Bottom of the lowest band, from local energies, in a hexagonal lattice with plane group p6mm

A particle in the infinite continuum has H = −∇² + V, where

V = 2.5 C₁ − C₂
C₁ = cos(2x − y) + cos(x − 2y) + cos(x + y)
C₂ = cos(3x − 2y) + cos(3x − y) + cos(2x − 3y) + cos(2x + y) + cos(x − 3y) + cos(x + 2y)

The coordinates are the phases bᵢ·r of the cell's reciprocal basis, so ∇² = ∂x² + ∂x∂y + ∂y², with energies in units of ħ²b₁²/2m. Reciprocal vectors G = (h, j) have integer entries, and |G|² = h² + hj + j². Bound the least energy E₀, which is measured from V's mean.

Bounds are rounded outwards (lower ones down, upper ones up). Percentages come from the printed numbers.

Term by term V ≥ −(2.5×3 + 1×6) = −13.5, and subdividing the cell proves V ≥ v = −4.84. To improve on E₀ ≥ −4.84, write H = (∇ + ∇S)†·(∇ + ∇S) + ε, with S real and periodic. Here ε = V + ∇²S − |∇S|² is the local energy of exp(−S). The first term is nonnegative and annihilates exp(−S), so min ε ≤ E₀ ≤ max ε (Barta).

Build S from C₁ and C₂. Each symmetrized wave C below has −∇²C = tC, so its coefficient in ∇Cᵢ·∇Cⱼ is that in CᵢCⱼ times (tᵢ + tⱼ − t)/2.

wave | t | size at most
C₁ | 3 | 3
C₂ | 7 | 6
C₃ = cos x + cos y + cos(x − y) | 1 | 3
C₄ = cos 2x + cos 2y + cos(2x − 2y) | 4 | 3
C₅ = cos 3x + cos 3y + cos(3x − 3y) | 9 | 3
C₆ = cos(4x − 2y) + cos(2x − 4y) + cos(2x + 2y) | 12 | 3
C₇ = cos(4x − 3y) + cos(4x − y) + cos(3x − 4y) + cos(3x + y) + cos(x − 4y) + cos(x + 3y) | 13 | 6
C₈ = cos 4x + cos 4y + cos(4x − 4y) | 16 | 3
C₉ = cos(5x − 3y) + cos(5x − 2y) + cos(3x − 5y) + cos(3x + 2y) + cos(2x − 5y) + cos(2x + 3y) | 19 | 6
C₁₀ = cos(5x − 4y) + cos(5x − y) + cos(4x − 5y) + cos(4x + y) + cos(x − 5y) + cos(x + 4y) | 21 | 6
C₁₁ = cos 5x + cos 5y + cos(5x − 5y) | 25 | 3
C₁₂ = cos(6x − 3y) + cos(3x − 6y) + cos(3x + 3y) | 27 | 3
C₁₃ = cos(6x − 4y) + cos(6x − 2y) + cos(4x − 6y) + cos(4x + 2y) + cos(2x − 6y) + cos(2x + 4y) | 28 | 6

C₁² = 3/2 + C₁ + C₅ + (1/2) C₆, so |∇C₁|² = 9/2 + (3/2) C₁ − (3/2) C₅ − (3/2) C₆
C₁C₂ = C₃ + C₄ + (1/2) C₂ + (1/2) C₇ + C₈ + (1/2) C₉, so ∇C₁·∇C₂ = (9/2) C₃ + 3 C₄ + (3/4) C₂ − (3/4) C₇ − 3 C₈ − (9/4) C₉
C₂² = 3 + C₃ + C₁ + C₂ + C₆ + C₈ + C₁₀ + C₁₁ + C₁₂ + (1/2) C₁₃, so |∇C₂|² = 21 + (13/2) C₃ + (11/2) C₁ + (7/2) C₂ + C₆ − C₈ − (7/2) C₁₀ − (11/2) C₁₁ − (13/2) C₁₂ − (7/2) C₁₃

For S = s₁C₁ + s₂C₂, ε has mean −4.5 s₁² − 21 s₂², and its terms include C₁ times 2.5 − 3 s₁ − 1.5 s₁² − 5.5 s₂² and C₂ times −1 − 7 s₂ − 1.5 s₁s₂ − 3.5 s₂².

The coefficients 5/6 and −1/7 would make ∇²S cancel V. Tuned for a term-by-term estimate, S = 0.11 C₁ − 0.15 C₂ gives
ε = −0.52695 + 2.0281 C₁ − 0.004 C₂ + 0.00225 C₃ + 0.099 C₄ + 0.01815 C₅ − 0.00435 C₆ − 0.02475 C₇ − 0.0765 C₈ − 0.07425 C₉ + 0.07875 C₁₀ + 0.12375 C₁₁ + 0.14625 C₁₂ + 0.07875 C₁₃.
The waves add up to at most 9.059 in size, so E₀ ≥ −9.59, which is no better than v.

Tuned for the true minimum, S = 0.34 C₁ − 0.097 C₂ gives
ε = −0.717789 + 1.2548505 C₁ − 0.3044615 C₂ + 0.2356615 C₃ + 0.19788 C₄ + 0.1734 C₅ + 0.163991 C₆ − 0.04947 C₇ − 0.188471 C₈ − 0.14841 C₉ + 0.0329315 C₁₀ + 0.0517495 C₁₁ + 0.0611585 C₁₂ + 0.0329315 C₁₃.
Subdivision proves −2.26 ≤ ε ≤ 5.5 everywhere.

Since min ε is concave in S, it can be maximized numerically, and then proved by subdivision. The listed waves join S in order of their terms' sizes in the last ε above. The shortfall is measured from the upper end of −1.7874 ≤ E₀ ≤ −1.7873, which Ritz's method and a Schur complement give in 506 fully symmetric functions (the ground state is positive, so it has that symmetry).

waves in S | rounded coefficients of C₁, C₂ | E₀ ≥ | relative shortfall | time
C₁ and C₂ | 0.35, −0.097 | −2.239 | 25% | 43 ms
+ C₃, C₉ | 0.34, −0.10 | −2.220 | 24% | 44 ms
+ C₄, C₅, C₈ | 0.48, −0.096 | −2.021 | 13% | 0.2 s
+ C₆, C₇, C₁₀, C₁₁, C₁₂, C₁₃ | 0.51, −0.093 | −1.867 | 4.5% | 0.6 s
+ 13 more from the previous row's ε | 0.55, −0.099 | −1.805 | 0.99% | 6.1 s

Add one wave to C₁ and C₂ and optimize again, for six of the eleven others. C₃ with a rounded coefficient of −0.021 gives E₀ ≥ −2.220 (removing 4.2% of the shortfall), C₄ with 0.0098 gives −2.206 (7.3%) and C₉ with −0.00039 gives −2.223 (3.5%). C₅, C₆ and C₈ each remove little or nothing.

Second-order perturbation theory gives −2.5²×(3/2)/3 − 1²×3/7 ≈ −3.554, which is provably too low, by about 99% of |E₀|.